Josephson-coupled rotors on an open chain of three sites

Each site has an angle θᵢ of period 2π, with Lᵢ = −i∂/∂θᵢ and θᵢⱼ = θᵢ − θⱼ. Enclose the lowest eigenvalue E₀ of
  (a) H = L₁² + L₂² + 3L₃² − 12 cos θ₁₂ − 40 cos θ₂₃
  (b) H = L₁² + L₂² + L₃² − 12 cos θ₁₂ − 12 cos θ₂₃
  (c) H = L₁² + 2L₂² + L₃² − 60 cos θ₁₂ − 60 cos θ₂₃
  (d) H = L₁² + L₂² + L₃² − 20 cos θ₁₂ − 20 cos θ₂₃

Bounds are rounded outwards (lower ones down, upper ones up). Percentages come from the rounded numbers as printed.

(a) For positive ψ, the least value of Hψ/ψ is a lower bound (Barta). Take ln ψ = cos θ₁₂ + 2 cos θ₂₃. With aᵢⱼ for its coefficients and sᵢ = Σⱼ aᵢⱼ, Lᵢ²ψ/ψ = Σⱼ aᵢⱼ cos θᵢⱼ − (Σⱼ aᵢⱼ sin θᵢⱼ)², and by Cauchy–Schwarz the square is at most sᵢΣⱼ aᵢⱼ sin²θᵢⱼ. The sites have s = 1, 3, 2. For H = Σ CᵢLᵢ² − Σ Jᵢⱼ cos θᵢⱼ, a bond with cosine c then contributes at least −aᵢⱼ(Cᵢsᵢ + Cⱼsⱼ)(1 − c²) − [Jᵢⱼ − aᵢⱼ(Cᵢ + Cⱼ)]c:
  1–2: −4(1 − c²) − 10c ≥ −10, at c = 1
  2–3: −18(1 − c²) − 32c ≥ −290/9, at c = 8/9
Adding the minima, E₀ ≥ −380/9 ≥ −42.2223.

For an upper bound, take cos⁶(θ₁₂/2) cos⁸(θ₂₃/2). These bonds form a tree, so their angles are independent. A power n has ⟨cos θ⟩ = n/(n + 1), and adds n²/(8n − 4) to ⟨L²⟩ at each end. So ⟨H⟩ = 2·(9/11) + 4·(16/15) − 12·(6/7) − 40·(8/9) ≤ −39.9382.

Hence −42.2223 ≤ E₀ ≤ −39.9382, a gap of 19% of the trial energy's height above the classical minimum (52 − 39.9382 = 12.0618). Numerically (uncertified) E₀ ≈ −40.1302, so the lower bound has 92% of the slack.

(b) Take ln ψ = cos θ₁₂ + (3/2) cos θ₂₃. The sites have s = 1, 5/2, 3/2. The bonds give
  1–2: −(7/2)(1 − c²) − 10c ≥ −10, at c = 1
  2–3: −6(1 − c²) − 9c ≥ −75/8, at c = 3/4
Adding the minima, E₀ ≥ −155/8 = −19.375.

For an upper bound, take cos⁶(θ₁₂/2) cos⁶(θ₂₃/2). So ⟨H⟩ = 2·(9/11) + 2·(9/11) − 12·(6/7) − 12·(6/7) = −1332/77 ≤ −17.2987.

Hence −19.375 ≤ E₀ ≤ −17.2987, a gap of 31% of the trial energy's height above the classical minimum (24 − 17.2987 = 6.7013). Numerically E₀ ≈ −17.5501, so the lower bound has 88% of the slack.

(c) Take ln ψ = (5/2) cos θ₁₂ + (5/2) cos θ₂₃. The sites have s = 5/2, 5, 5/2. The bonds give
  1–2, 2–3: −(125/4)(1 − c²) − (105/2)c ≥ −533/10, at c = 21/25
Adding the minima, E₀ ≥ −533/5 = −106.6.

For an upper bound, take cos¹²(θ₁₂/2) cos¹²(θ₂₃/2). So ⟨H⟩ = 3·(36/23) + 3·(36/23) − 60·(12/13) − 60·(12/13) ≤ −101.3779.

Hence −106.6 ≤ E₀ ≤ −101.3779, a gap of 28% of the trial energy's height above the classical minimum (120 − 101.3779 = 18.6221). Numerically E₀ ≈ −102.6088, so the lower bound has 76% of the slack.

(d) Take ln ψ = 2 cos θ₁₂ + (3/2) cos θ₂₃. The sites have s = 2, 7/2, 3/2. The bonds give
  1–2: −11(1 − c²) − 16c ≥ −185/11, at c = 8/11
  2–3: −(15/2)(1 − c²) − 17c ≥ −17, at c = 1
Adding the minima, E₀ ≥ −372/11 ≥ −33.8182.

For an upper bound, take cos⁸(θ₁₂/2) cos⁸(θ₂₃/2). So ⟨H⟩ = 2·(16/15) + 2·(16/15) − 20·(8/9) − 20·(8/9) = −1408/45 ≤ −31.2888.

Hence −33.8182 ≤ E₀ ≤ −31.2888, a gap of 29% of the trial energy's height above the classical minimum (40 − 31.2888 = 8.7112). Numerically E₀ ≈ −31.6005, so the lower bound has 88% of the slack.